Boundary terms in a cluster bound for the site-dependent Hubbard model on the two-leg ladder with flux π at n = 1

Spin-½ electrons move on an infinite one-dimensional lattice with sites A, B, C and D in each cell. Each cell's bonds, with the far end's cell offset in brackets, are of two types:
  α: A–C, C–A(1), with t = 1; B–D, D–B(1), with t = −1
  β (rungs): A–B, C–D, with t = 0.5
Each site has three bonds.

  H = −Σ_bonds t T_ij + Σ_sites (U/2) q_i²,

with T_ij = Σ_σ (c†_iσ c_jσ + h.c.) and q_i = n_i − 1. Here U = 6 on A and D; U = 0 on B and C. There is n = 1 electron per site, and e is the ground-state energy per site.

Take the cluster A0 B0 C0 D0 A1, with sites numbered 1 to 5 in that order. Sites are named by position, so B1 is site B of cell 1. Which equalities between the means of equivalent operators raise its lower bound on e most, starting from equal weights?

Bounds are rounded outwards (lower ones down, upper ones up). Gaps and percentages come from the printed numbers.

Averaging a ground state over the lattice's symmetries keeps its energy and gives equivalent terms equal means. The equivalent sites are A ~ D and B ~ C. Symmetries may change signs of c, so within a type a hopping on a bond of opposite t counts with a minus sign. So if a cluster operator h has the same total coefficient, for each type of term, as one cell of H, then 4e = ⟨h⟩, which is at least the lowest level λ of h over all sectors of particle number and Sᶻ. Particle–hole symmetry makes a chemical potential unnecessary. A cluster's means refer to the lowest state of h, or to a mixture if there are several. The cluster has the bonds α 13 24 35, β 12 34. Equal weights give
  h = −(4/3)(T_13 + T_35) + (4/3) T_24 − 0.5(T_12 + T_34) + 2(q_1² + q_4² + q_5²),
and e ≥ −1.1835. The largest sector has 100 states. Some of the means that should agree are (uncertified)
  q_1² 0.257, q_4² 0.330, q_5² 0.198;
  T_13 1.344, −T_24 1.785, T_35 1.189;
  T_12 0.579, T_34 0.512.

Upper bounds come from trial states. Uncorrelated sites, filled at random so as to minimize just the on-site terms, have energy 0. A Hartree–Fock state (local spins up to 0.26, hardly any net spin) gives e ≤ −0.6784. Matrix-product states of bond dimension 16, 40 and 100 give e ≤ −0.7990, −0.8402 and −0.8457. A gap is the distance from a lower bound to −0.8457, relative to the energy 0.8457 gained over the uncorrelated sites.

If operators F and G are equivalent in the lattice, a multiple of F − G may be added to h, and the best one forces ⟨F⟩ = ⟨G⟩. The sign changes can also make a mean vanish. Such operators are left out here, although forcing them to zero may gain more than any of these relations. We write S_i for the spin at i, X_ij = Σ_σ (c†_iσ c_jσ + h.c.)(n_i,−σ − ½), Y_ij = Σ_σ (c†_iσ c_jσ + h.c.)(n_i,−σ − n_j,−σ)², S_ij = ½ c†_i σ c_j + h.c. (σ being the Pauli matrices) and R_kij = c†_k↑ c†_k↓ (c_i↓ c_j↑ + c_j↓ c_i↑) + h.c. For the five types of operator whose means disagree most, among simple ones on up to three orbitals, imposing just the most violated relation gives
  −Y_24 − Y_35, with mean 0.699: e ≥ −1.1364;
  −T_24 − T_35, with mean 0.596: e ≥ −1.1434;
  −q_3² T_24 − q_2² T_13, with mean 0.229: e ≥ −1.1661;
  S_3·S_5 − S_2·S_4, with mean 0.203: e ≥ −1.1525;
  q_2² q_4² − q_3² q_5², with mean 0.139: e ≥ −1.1664.
Each step below makes such trials and keeps the best, reoptimizing all coefficients. An arrow is a translation, and ~ another symmetry.
step | F | G | their sites | ⟨F⟩, ⟨G⟩ before | both after | lower bound | its rise as a share of the starting gap
1 | −Y_24 | Y_35 | B0 D0 ~ C0 A1 | 1.701, 1.002 | 1.434 | −1.1364 | 14%
2 | −Y_24 | Y_13 | B0 D0 ~ A0 C0 | 1.434, 0.709 | 1.059 | −1.0970 | 12%
3 | S_2·S_14 | −S_3·S_45 | B0 A0 D0 ~ C0 D0 A1 | 0.249, 0.086 | 0.129 | −1.0842 | 3.8%
4 | S_1·S_3 | S_2·S_4 | A0 C0 ~ B0 D0 | −0.257, −0.382 | −0.282 | −1.0754 | 2.6%
5 | −R_345 | R_214 | C0 D0 A1 ~ B0 A0 D0 | −0.145, −0.251 | −0.174 | −1.0704 | 1.5%
6 | −T_24 | T_35 | B0 D0 ~ C0 A1 | 1.368, 1.240 | 1.253 | −1.0634 | 2.1%
7 | X_54 | −X_45 | A1 D0 ~ D0 A1 | 0.084, −0.100 | −0.012 | −1.0501 | 3.9%
8 | Y_12 | Y_34 | A0 B0 ~ C0 D0 | 0.409, 0.238 | 0.258 | −1.0443 | 1.7%
9 | X_51 | X_15 | A1 A0 ~ A0 A1 | 0.198, 0.165 | 0.178 | −1.0417 | 0.8%
10 | S_3·S_4 | S_1·S_2 | C0 D0 ~ A0 B0 | −0.027, −0.082 | −0.029 | −1.0405 | 0.4%
11 | q_2² | q_3² | B0 ~ C0 | 0.470, 0.397 | 0.402 | −1.0390 | 0.4%
12 | T_12 | T_34 | A0 B0 ~ C0 D0 | 0.478, 0.454 | 0.463 | −1.0387 | 0.1%

At step 4 the largest mismatch, 0.214 between T_12 and T_34, would have gained 0.0037, against 0.0088 for the one kept. Steps 1, 2, 3, 4, 5, 7, 8, 9, 10 and 11 bring in operators that h did not contain. Rounded to three decimals, the final certificate adds to h
  −0.13(−Y_24 − Y_35) + 0.263(−Y_24 − Y_13) + 0.055(S_2·S_14 + S_3·S_45) + 0.975(S_1·S_3 − S_2·S_4) + 0.049(−R_345 − R_214) + 0.521(−T_24 − T_35) + 0.359(X_54 + X_45) + 0.04(Y_12 − Y_34) + 0.683(X_51 − X_15) + 0.221(S_3·S_4 − S_1·S_2) + 0.117(q_2² − q_3²) + 0.094(T_12 − T_34).
With 0, 1, 2, … electrons the lowest levels are about 6.00, 2.34, −1.17, −3.39, −4.155, −4.155, −4.155, −3.39, −1.17, 2.34, 6.00. The proved minimum gives e ≥ −4.1553/4 ≥ −1.0389. A separate certificate, not shown, has less rounded coefficients, and its own minimum over all particle numbers gives −1.0387.

Optimizing the weights of H's terms imposes 5 relations and gives −1.0767. Whole families, with P_ij = c†_i↑ c†_i↓ c_j↓ c_j↑ + h.c., add to that:
family | more relations | lower bound | share of that gap closed
+ X_ij | 5 | −1.0425 | 15%
+ q_k² S_i·S_j | 11 | −1.0451 | 14%
+ S_i·S_j | 4 | −1.0456 | 13%
+ q_k² T_ij | 7 | −1.0566 | 8.7%
+ P_ij | 4 | −1.0615 | 6.6%
+ q_i q_j | 4 | −1.0638 | 5.6%
+ R_kij | 4 | −1.0658 | 4.7%
+ S_k·S_ij | 4 | −1.0664 | 4.5%
+ q_k T_ij | 4 | −1.0670 | 4.2%
+ q_i² q_j² | 4 | −1.0674 | 4.0%
+ q_i² | 1 | −1.0684 | 3.6%
+ Y_ij | 3 | −1.0699 | 2.9%
+ the families on up to two orbitals together | 25 | −1.0378 | 17%
+ the families on up to three orbitals together | 55 | −1.0374 | 17%
The first eight families' largest mismatches at the optimized weights are X_54 0.111 against −X_45 −0.141; q_2² S_3·S_4 −0.007 against q_3² S_1·S_2 −0.108; S_3·S_4 −0.081 against S_1·S_2 −0.269; −q_3² T_24 0.504 against q_2² T_13 0.269; P_35 0.176 against P_24 0.143; q_2 q_4 −0.143 against q_3 q_5 −0.176; R_214 −0.175 against −R_314 −0.226; −S_4·S_23 −0.195 against S_1·S_23 −0.299.
The last row took 0.6 s from a warm start, and the twelve chosen relations reach 99.1% of its gain over their starting point.

The gap 0.1917 of the best bound splits among the terms of H by the difference of their uncertified means (each T as on the first bond of its type):
term | coefficient per site | mean in the bound | in the best trial state | part of the gap
q_i² on A and D | 1.5 | 0.232 | 0.259 | 0.041
T_ij on α bonds | −1 | 1.272 | 1.045 | 0.227
T_ij on β bonds | −0.25 | 0.454 | 0.758 | −0.076

Result: −1.0374 ≤ e ≤ −0.8457, a gap of 23%. The lower bound comes from adding the families on up to three orbitals together, by a separate certificate that is not shown. The best mean-field energy found, −0.6784, is too high by 0.1673 to 0.3590.